Jaynes–Cummings–Hubbard model on the breathing pyrochlore lattice at filling 1

Each site of the infinite breathing pyrochlore lattice (up and down tetrahedra share corners) holds any number of photons a, and one two-level atom with lowering operator σ, so that n = a†a + σ†σ counts excitations. A site has 3 up bonds and 3 down bonds.
H = −Σ_up K_ij − 3 Σ_down K_ij + Σ u_i, with K_ij = a_i†a_j + h.c. and u = −60(a†σ + σ†a).
Bound e, the lowest energy per site at mean density ⟨n⟩ = 1.

Bounds and percentage ranges are rounded outwards (lower ends down, upper ends up). Gaps and other percentages come from the printed numbers.

Anderson's bound writes H as a sum of overlapping cluster Hamiltonians h, each at least its lowest level. A chemical potential handles the density: replacing u by v = u + 41n shifts e by 41. Each h conserves N = Σ n, so small N can be diagonalized (levels at or near the minimum are rounded down, to certified floors). For the tail of large N, h is bounded by a sum of one-site floors, since ±K_ij ≤ n_i + n_j, and a tangent to the lower polariton, −60√n, gives u ≥ −45 − 20n.
An up bond has h = −K₁₂ + (1/12)(v₁ + v₂). On |σ, σ⟩, |a, σ⟩, |a, a⟩, |aσ, 0⟩, |a², 0⟩ (symmetrized) it is [41/6, −5√2, 0, 0, 0; −5√2, 41/6, −5√2, −1, 0; 0, −5√2, 41/6, 0, −2; 0, −1, 0, 41/6, −5√2; 0, 0, −2, −5√2, 41/6]. For N = 0…5 the lowest levels are 0, −2.108, −3.6146, −3.549, −3.087, −2.38. For whole n the floor is 0.75n − 3.75 ≥ 0.7n − 3.75 on each end, so h ≥ 0.7N − 7.5, which is at least −3.3 from N = 6 on.
A down bond has 3 times the h of an up bond.
So e ≥ −41 + 3/2 × (−3.6146) + 3/2 × (−10.8438) ≥ −62.688.

Trial states bound e from above. The best Gutzwiller product of one-site states that was found has probabilities P(0), P(1), … ≈ 0.070, 0.861, 0.067, 0.002, <0.001, … with |⟨a⟩| = 0.49 and |⟨σ⟩| = 0.30. From its unrounded amplitudes, on-site energy −57.4855 and hopping −2.8304 give e ≤ −60.315. Products of clusters of 2 sites, holding 1/3 of the down bonds, give −60.410. Those of 3 sites, holding 1/6 of the up bonds and 1/2 of the down bonds, give −60.492. Those of 4 sites, holding all the down bonds, give −60.803.

In the table, a cluster's bonds first have equal weights within a class, each with its share of its ends. Then each u, n and bond gets its own weight. The chemical potential is optimized for every entry. Sectors up to the listed N are certified one by one, on symmetric states, which hold the lowest level by Perron–Frobenius. A 4-clique is four mutually bonded sites. Gaps from the reweighted bounds to −60.803 are relative to T = 2.13, the size of the hopping energy in the cluster product.
clusters | sites | N ≤ | states in the largest sector | e ≥ (equal) | e ≥ (reweighted) | gap | seconds
bonds | 2, 2 | 18 | 37 | −62.688 | −62.688 | 88% | 0.2
pairs of adjacent bonds of one class | 3, 3 | 12 | 301 | −62.056 | −61.955 | 54% | 1
triangles | 3, 3 | 10 | 77 | −61.940 | −61.940 | 53% | 0.2
4-cliques | 4, 4 | 12 | 276 | −61.573 | −61.573 | 36% | 0.7

For the 4-cliques, leaving the weights of n or of u unoptimized gives −61.573 or −61.573. With all weights free, also making equivalent sites agree on every P(n) up to n = 4 adds nothing visible. Thus −61.573 ≤ e ≤ −60.803, and the Gutzwiller bound is too high by 22% to 60% of T.

With the hopping scaled by s, using reweighted 4-cliques:
s | e ≥ | Gutzwiller e ≤
1/4 | −60.071 | −60.000
1/2 | −60.317 | −60.000
3/4 | −60.801 | −60.000
5/4 | −62.644 | −61.285
3/2 | −63.977 | −62.622
2 | −67.209 | −65.913
As e is concave in s, the true hopping energy at s = 1 is at least (−63.977 + 60.803)/0.5 = −6.348 and at most (−60.803 + 60.071)/0.75 = −0.976.